The 2pσ level of ClLi¹⁹⁺ at R = 1 bohr

An electron in ℝ³ has H = −½Δ − 17/r_A − 3/r_B in atomic units, with A and B fixed 1 apart. In ξ = r_A+r_B and η = r_B−r_A, 2pσ has axial angular momentum m = 0, no node in ξ and one node in η. We enclose the 2pσ eigenvalue E.

Bounds are rounded outwards (lower ones down, upper ones up). Gaps and percentages come from the printed numbers, unless stated otherwise.

At R = 0 the level is the 2p state of charge 20, at −50. 1sσ and 2pσ never cross, so at large R they end at −289/2 (n = 1 on A) and −289/8 (n = 2 on A), 2pσ with parabolic numbers n₁ = 0, n₂ = 1. The multipole series −289/8 − 3/R − 9/(17R²) − 18/(289R³) estimates −39.717, without proof.

With E = −2p², 2r_Ar_B(H−E) splits into
X = −∂(ξ²−1)∂ + p²(ξ²−1) − 20ξ on ξ > 1 and Y = −∂(1−η²)∂ + p²(1−η²) − 14η on |η| < 1.
Let α be X's lowest eigenvalue, and β Y's second. Both grow with p, and they cancel at the p of 2pσ. So any p and λ with α ≥ λ ≥ −β prove E ≥ −2p², and the reverse inequalities prove the reverse.

For a lower bound take p = 4.47 and λ = −12.4, and put ν = 20/2p = 1000/447 and x = 8.94(ξ−1). Expand in Laguerre functions, f = e^(−x/2) Σ cₖLₖ(x). X is the diagonal 17.88(k+1/2) − ν(ν−1) − 20, plus D†D with D = x d/dx + x/2 − 553/447. D†D is a sum of squares that link neighbouring k. Dropping the squares that reach k ≥ 2 can only lower X + 12.4. It leaves a diagonal tail ≥ 34.3 and this form, exact in the proof and rounded here:
−1.428c₀² + 16.45c₁² + (1.237c₀ + c₁)².
Gaussian elimination, here and below on the exact form, gives the pivots 0.103 (c₀), 2.57 (c₁). Each negative one counts an eigenvalue under λ, and with no negative pivot, α ≥ −12.4.

On series Σ (2l+1)uₗPₗ(η) of Legendre polynomials, Y − 12.4 has the form Σ [(2l+1)(l²+l−26.4)uₗ² + 14(l+1)(uₗ−uₗ₊₁)² + 19.9809(l+1)(l+2)(uₗ−uₗ₊₂)²/(2l+3)]. Dropping the squares that reach l ≥ 9 leaves a tail ≥ 63.6 and this symmetric 9×9 band matrix:
l | diagonal | to l+1 | to l+2 | pivot
0 | 0.9206 | −14 | −13.32 | 0.921
1 | −7.223 | −28 | −23.98 | −220
2 | 15.57 | −42 | −34.25 | 64.3
3 | 65.58 | −56 | −44.40 | 63.8
4 | 157.1 | −70 | −54.49 | 72.7
5 | 302.6 | −84 | −64.55 | 88.8
6 | 513.9 | −98 | −74.60 | 146
7 | 718.6 | −112 | – | 335
8 | 961.8 | – | – | 772
With one negative pivot, β ≥ 12.4 and E ≥ −2(4.47)² ≥ −39.97.

For an upper bound keep every square, but set the coefficients with k ≥ 2 or l ≥ 9 to zero, which can only raise α and β. At p = 4.45, λ = −12.4 and ν = 200/89, X + 12.4 gives
−1.503c₀² + 16.30c₁² + (1.247c₀ + c₁)² + (0.2472c₁)²,
which is about −0.87 at (c₀, c₁) = (9, −1), so α < −12.4. Y − 12.4 gives Σ [(2l+1)(l²+l−26.4)uₗ² + 14(l+1)(uₗ−uₗ₊₁)² + 19.8025(l+1)(l+2)(uₗ−uₗ₊₂)²/(2l+3)]:
l | diagonal | to l+1 | to l+2 | pivot
0 | 0.8017 | −14 | −13.20 | 0.802
1 | −7.437 | −28 | −23.76 | −252
2 | 15.15 | −42 | −33.95 | 63.1
3 | 64.97 | −56 | −44.01 | 62.3
4 | 156.4 | −70 | −54.01 | 69.3
5 | 301.6 | −84 | −63.98 | 75.4
6 | 512.7 | −98 | −73.93 | 66.0
7 | 801.8 | −112 | – | −171
8 | 1181 | – | – | 1976
With 2 negative pivots, β < 12.4 and E < −39.60.

Keeping N Laguerre and L Legendre terms, and tuning p, gives these bounds on E. The spreads are the distances between the two bounds on α, and on β, at the true p.
N | L | α spread | β spread | lower | upper | gap/(−E) | time
0 | 0 | – | – | −505 | none | – | 7 ms
2 | 3 | 0.0003 | 22 | −241 | −26 | 541% | 9 ms
2 | 5 | 0.0003 | 5 | −49.9 | −36.4 | 34% | 8 ms
2 | 7 | 0.0003 | 0.6 | −41.3 | −39.5 | 4.5% | 9 ms
2 | 9 | 0.0003 | 0.01 | −39.773 | −39.744 | 0.073% | 8 ms
2 | 11 | 0.0003 | 7×10⁻⁵ | −39.74714 | −39.74624 | 0.0023% | 10 ms
3 | 13 | 5×10⁻⁷ | 2×10⁻⁷ | −39.7463290 | −39.7463274 | 4.0×10⁻⁶% | 8 ms
The first row, with no squares, solves 2p + 10/p − 100/p² = 32. With long cuts but one whole group of squares omitted, the bound is −196 without p²(1−η²) (393% too low), −155 without 14(1−η) (290% too low) and −42.9 without D†D (7.9% too low). The estimate −39.717 was 0.074% too high.

Uncertified, the eigenfunctions of X and Y for 2pσ have ⟨ξ⟩ = 1.129, ⟨ξ²⟩ = 1.292, ⟨η⟩ = 0.622 and ⟨η²⟩ = 0.458. So ⟨1/r_A⟩ = 2(1.129 + 0.622)/(1.292 − 0.458) = 4.20, ⟨1/r_B⟩ = 2(1.129 − 0.622)/(1.292 − 0.458) = 1.22. Their unrounded values give ⟨−½Δ⟩ = 35.3 and, by the virial theorem, dE/dR = 4.4.

Stretching ClLi¹⁹⁺ in 2pσ, cuts that reach a gap of 0.01% before rounding give:
R | p | N | L | E
0.5 | 2.4 | 2 | 8 | [−45.146, −45.144]
1 | 4.5 | 2 | 10 | [−39.750, −39.746]
1.5 | 6.6 | 2 | 12 | [−38.385, −38.382]
2.5 | 11 | 2 | 15 | [−37.416, −37.413]
4 | 17 | 2 | 19 | [−36.910, −36.908]
8 | 34 | 2 | 26 | [−36.510, −36.508]